A spin-1 Coulomb problem with Rashba coupling, in a Zeeman field

In effective atomic units, H = ½p² + 2(S_xp_y − S_yp_x) − S_z − 1/r, with spin-1 matrices S. Enclose E, the lowest level with J_z = L_z + S_z = 1, in the 2D continuum.

Bounds, including intermediate ones, are rounded outwards (lower ones down, upper ones up), and each ε up to which W ≥ 0 is proved is rounded down. Gaps and percentages come from the printed numbers.

Without the attraction, H₀ has the lowest band ½p² − √((2p_y)² + (2p_x)² + 1²). At its minimum the spin makes an angle with the field whose cosine is 0.25, and the energy is E₀ = −2²/2 − 1²/8 = −2.125.

Absorbing the coupling into a matrix gauge field costs at most (4 + 4)/2, so the diamagnetic inequality gives E ≥ −2 − 4 − 1 = −7. Giving 0.25p² to the attraction puts its lowest level in this sector, n = 1/2, at −2/0.5. Then the band of H₀ − 0.25p² starts at −2²/1 − 0.5·1²/8 = −4.0625. Together, E ≥ −8.063. From above, the trial function e^(−λr) with n, m, spin = 1/2, 0, +1 has ⟨H⟩ = 0.5λ² − 2λ − 1, and λ = 2 gives E ≤ −3.

To prove E ≥ ε, show that H − ε has no negative eigenvalue. For a share t of the kinetic energy, write H − ε = [t(p² + λ²)/2 − 1/r] + W. The bracket is diagonal in the Sturmians, which are Coulomb functions with the common exponent λ and ⟨1/r⟩ = 1. Its entries are tλn − 1, with n = radial nodes + |m| + ½, so only the first few are negative. If W ≥ 0, then W ≥ WP(PWP)⁻¹PW for any projector P (Aronszajn), and with P on a few Sturmians that leaves a finite matrix. For one function φ, with w = ⟨s, Wφ⟩ on each Sturmian s, the determinant changes sign, so that one negative eigenvalue is lifted, if ⟨φ, Wφ⟩ + Σw²/(tλn − 1) < 0. Sturmians left out of a table have w = 0.

Take t = 0.36, λ = 3.5 and ε = −5.42. Then the band of H₀ − 0.18p² starts at −2²/1.28 − 0.64·1²/8 = −3.205. That is at least ε + tλ²/2 = −3.215, so W ≥ 0. For the single Sturmian φ with n, m, spin = 1/2, 0, +1,
  Wφ = [1.12/r − 0.705 + 2(S_xp_y − S_yp_x) − S_z]φ.
The table has each operator's element between s and φ at λ = 1. By scaling, w is their sum with the weights −0.705/3.5 ≈ −0.20143, 2 and −1/3.5 ≈ −0.28571, plus 1.12 for s = φ.
s (n, m, spin) | overlap | S_xp_y − S_yp_x | S_z | w | tλn − 1 | w²/(tλn − 1)
1/2, 0, +1 | 1/2 | 0 | 1/2 | 0.8764 | −0.37 | −2.076
3/2, 0, +1 | −1/2 | 0 | −1/2 | 0.2436 | 0.89 | 0.06668
3/2, 1, 0 | 0 | 1/2 | 0 | 1.000 | 0.89 | 1.124
The last column and ⟨φ, Wφ⟩ = 0.8764 add up to −0.0089 < 0. That lifts the bracket's only negative entry, so E ≥ −5.42.

A mixture φ = Σ c·s does better, at t = 0.35, λ = 3 and ε = −4.88. Then the band of H₀ − 0.175p² starts at −2²/1.3 − 0.65·1²/8 ≥ −3.15818. That covers ε + tλ²/2 = −3.305. With ⟨X⟩ for ⟨s, Xφ⟩ at λ = 3,
  w = ⟨s, Wφ⟩ = 1.95·n·c + 0.38⟨1⟩ + 2⟨S_xp_y − S_yp_x⟩ − ⟨S_z⟩.
s (n, m, spin) | c | ⟨1⟩ | ⟨S_xp_y − S_yp_x⟩ | ⟨S_z⟩ | w | tλn − 1 | w²/(tλn − 1)
1/2, 0, +1 | 20 | 3.5000 | −3.5000 | 3.5000 | 10.330 | −0.475 | −224.65
3/2, 0, +1 | −1 | −3.5000 | 0 | −3.5000 | −0.75500 | 0.575 | 0.991
3/2, 1, 0 | −7 | −3.50000 | 12.9495 | 0 | 4.0940 | 0.575 | 29.149
5/2, 0, +1 | −1 | −0.50000 | 3.5000 | −0.50000 | 2.4350 | 1.625 | 3.6488
5/2, 1, 0 | 0 | 2.02073 | −0.866025 | 0 | −0.96417 | 1.625 | 0.572
5/2, 2, −1 | 2 | 1.6667 | −8.5732 | −1.6667 | −5.0964 | 1.625 | 15.984
7/2, 0, +1 | 0 | 0.50000 | 0 | 0.50000 | −0.31000 | 2.675 | 0.0359
7/2, 1, 0 | 0 | 0 | −2.2247 | 0 | −4.4494 | 2.675 | 7.4008
7/2, 2, −1 | 0 | −0.74536 | 0 | 0.74536 | −1.0286 | 2.675 | 0.396
Here Σ cw = 166.1 and the last column sums to −166.5. Their total is negative, so E ≥ −4.88.

Now P takes all Sturmians with n ≤ N. The upper bound is Rayleigh–Ritz's in the same shells, with its own λ, and both are checked in interval arithmetic.
N | functions | λ | t | lower | upper | gap/binding | seconds, given λ
1/2 | 1 | 3.5 | 0.36 | −5.42 | −3.0 | 0.90 | 0.009
3/2 | 3 | 3 | 0.37 | −4.97 | −4.33 | 0.24 | 0.009
5/2 | 6 | 3 | 0.36 | −4.830 | −4.769 | 0.023 | 0.009
9/2 | 12 | 3 | 0.358 | −4.81148 | −4.8099 | 5.9e-4 | 0.01
13/2 | 18 | 3 | 0.358 | −4.811030 | −4.810995 | 1.3e-5 | 0.01
19/2 | 27 | 3 | 0.35 | −4.81101931 | −4.81101919 | 4.5e-8 | 0.009
The binding energy obeys 2.68601919 ≤ E₀ − E ≤ 2.68601931, and relative gaps use its lower end. The earlier lower bounds fall short of the best upper one by 81% (diamagnetic inequality), 121% (shared kinetic energy), 23% (one-function projection) and 2.6% (mixture).

Perturbation theory from −2 adds −1 at first order, and −2 (|m| = 1) at second order. Its total, −5.000, is below the best lower bound by 7.0% of the binding energy.

At N = 13/2 and λ = 3, a small t leaves more Sturmians with tλn < 1, and a large t makes W ≥ 0 fail sooner:
t | 1/(tλ) | W ≥ 0 is proved up to ε = | lower
0.04 | 8.33 | −2.384 | none found
0.09 | 3.70 | −2.717 | −4.81133
0.2 | 1.67 | −3.500 | −4.811087
0.358 | 0.931 | −4.807 | −4.811030
0.67 | 0.498 | −9.117 | −9.12

The best Ritz function's moments (uncertified), with the first trial's in brackets, are ⟨1/r⟩ ≈ 4.33 (4.00), ⟨r⟩ ≈ 0.442 (0.500), ⟨S_xp_y − S_yp_x⟩ ≈ −2.03 (0) and ⟨S_z⟩ ≈ 0.622 (1.00). The weights of abs(m) = 0, 1 and 2 are 0.6719, 0.2777 and 0.0504.

Other levels, bounded the same way:
sector | level | lower | upper | level − E ≥ | ≤
J_z = 0 | 1 | −5.0866 | −5.0865 | −0.2756 | −0.2754
J_z = 2 | 1 | −2.9651 | −2.9650 | 1.8459 | 1.8461
J_z = −1 | 1 | −3.9171 | −3.9170 | 0.8939 | 0.8941

Varying the Zeeman field:
Zeeman field | E₀ | binding at least | at most
0 | −2 | 2.2654 | 2.2655
0.5 | −65/32 | 2.4866 | 2.4867
1 | −2.125 | 2.6860 | 2.6861
2 | −2.5 | 2.9901 | 2.9902
4 | −4 | 3.0836 | 3.0838